A lower bound from overlapping impurity models for a nine-site piece of the square lattice in the attractive Hubbard model

The sites, with one orbital each, lie on a square grid:

 1   2   3   4   5   6
     7   8       9

The nine nearest-neighbour bonds are 1–2–3–4–5–6, 7–8, 2–7, 3–8 and 5–9. The Hamiltonian is H = −t Σ hᵢⱼ + U Σ nᵢ↑nᵢ↓, where hᵢⱼ = Σσ (c†ᵢσ cⱼσ + h.c.) hops along a bond. Here t = 1 and U = −2, so energies are in units of t.

We bound E₀, the lowest energy of this finite lattice model with six electrons, by writing H as small impurity models plus free electrons.

Bounds are rounded outwards (lower ones down, upper ones up, after a tiny safety margin that can shift even round values). Gaps and their percentages come from the printed numbers.

The one-electron levels are ±2.301, ±1.714, ±0.722, ±0.497 and 0, so six free electrons close a shell below a gap of 0.225. The best determinant found gives −11.888 and a Lanczos vector of spin 0 over 7056 determinants gives E₀ ≤ −12.377. The difference, 0.489, serves as the correlation energy.

Let P be the spin-summed density matrix of free electrons at a temperature τ. For τ = 0.3, the best of seven tried for single sites, the chemical potential is −0.67 and the occupations, each rounded from its full value, are 1.99, 1.94, 1.09, 0.72, 0.19, 0.04, 0.02 and under 0.01 (×2). In P, site i is tied to just one other orbital, its bath fᵢ ∝ Σ Pᵢⱼcⱼ over j ≠ i. Since −2n↑n↓ = −(n − 1)² − (n − 1), we take from H, for each site, the two-orbital piece −(nᵢ − 1)² − vΣσ(c†ᵢσfᵢσ + h.c.) + a(nᵢ − 1) + b(Σσ f†ᵢσfᵢσ − 1), with fᵢ normalized. What remains has no interaction, and the lowest energies of all the parts add up to a lower bound, although the fᵢ overlap. A piece's lowest energy is taken over all electron numbers. Below, fᵢ is row i of 100P, rounded and without its smallest entries, for the first of the equivalent sites; v, a and b are tuned; and the slack is the piece's mean in the symmetry-averaged trial state less its bound.

sites | fᵢ ∝ | v | a | b | energy ≥ | slack
1 | 58c₂ + 15c₇ − 12c₈ + 7c₃ − 7c₄ − 3c₅ | 0.37 | 0.28 | 0.14 | −1.4290 | 0.088
2 | 58c₁ + 45c₇ + 38c₃ + 22c₈ − 5c₅ + 4c₄ − 3c₆ − 3c₉ | 0.43 | 0.26 | 0.24 | −1.5001 | 0.123
3 | 51c₄ + 46c₈ + 38c₂ + 24c₇ + 9c₅ + 7c₁ − 6c₆ − 6c₉ | 0.39 | 0.2 | 0.15 | −1.4310 | 0.099
4 | 51c₃ + 51c₅ + 18c₆ + 18c₉ + 12c₈ − 11c₇ − 7c₁ + 4c₂ | 0.38 | 0.16 | 0.09 | −1.4189 | 0.077
5 | 56c₆ + 56c₉ + 51c₄ + 9c₃ − 8c₇ − 6c₈ − 5c₂ − 3c₁ | 0.73 | 0.08 | 0.18 | −2.0496 | 0.051
6, 9 | 56c₅ + 28c₉ + 18c₄ − 6c₃ − 5c₈ − 3c₂ | 0.32 | 0.29 | 0.1 | −1.3901 | 0.021
7 | 50c₈ + 45c₂ + 24c₃ + 15c₁ − 11c₄ − 8c₅ | 0.32 | 0.07 | 0.01 | −1.3213 | 0.088
8 | 50c₇ + 46c₃ + 22c₂ − 12c₁ + 12c₄ − 6c₅ − 5c₆ − 5c₉ | 0.28 | 0.15 | 0.11 | −1.2601 | 0.114

The 9 pieces add up to at least −13.1902. H's one-body matrix less theirs has eigenvalues e = −1.6224, −0.7822, −0.5859, −0.5839, −0.5810, −0.3248, −0.2767, 0.5224 and 1.3343, and the remainder is Σ e(n − 1) over those orbitals, plus (U/2)(6 − 9) = 3. With 6 electrons Σ e(n − 1) is at least −3.081, so E₀ ≥ 3 − 3.081 − 13.1902 = −13.2712. The 9 pieces' slacks add up to 0.682, which is 76% of the 0.8942 between this and the upper bound. The pieces take so much hopping that the gap at the Fermi level shrinks from 0.225 to almost nothing in the remainder.

With P unrounded, τ sets how far the baths reach. A piece can also be a bond with its baths (orthogonalized to it and each other), any one-body terms and tuned shares of U. Each bound is found and verified in about 0.2 s for sites and 0.6 s for bonds, and gaps are shares of the correlation energy.

τ | neighbours' share of Σ Pᵢⱼ², i ≠ j | E₀ ≥ from 9 sites | gap | E₀ ≥ from 9 bonds | gap
0.1 | 81% | −13.532 | 236% | −12.705 | 67%
0.2 | 85% | −13.275 | 184% | −12.684 | 63%
0.3 | 86% | −13.257 | 180% | −12.667 | 59%
0.5 | 90% | −13.282 | 185% | −12.638 | 53%
0.7 | 93% | −13.297 | 188% | −12.620 | 50%
1 | 96% | −13.315 | 192% | −12.614 | 48%
2 | 99% | −13.323 | 193% | −12.643 | 54%

At τ = 1, the 12 connected triples with their baths (up to six orbitals, 23 s) give E₀ ≥ −12.454, a gap of 16%. Without baths, the bounds and gaps are −15.474 (633%) for sites, −14.135 (360%) for bonds, −13.380 (205%) for triples and −12.817 (90%) for connected sets of four. At best, −12.454 ≤ E₀ ≤ −12.377. At other U, the best of those temperatures give:

U | best determinant | E₀ ≤ | τ | E₀ ≥ from sites | gap | τ | E₀ ≥ from bonds | gap
−0.5 | −10.0407 | −10.0742 | 0.1 | −10.2516 | 530% | 0.1 | −10.1204 | 138%
−1 | −10.627 | −10.759 | 0.2 | −11.209 | 341% | 0.1 | −10.881 | 92%
−4 | −15.676 | −16.469 | 2 | −17.571 | 139% | 1 | −16.771 | 38%
−8 | −25.960 | −26.637 | 2 | −27.546 | 134% | 2 | −26.854 | 32%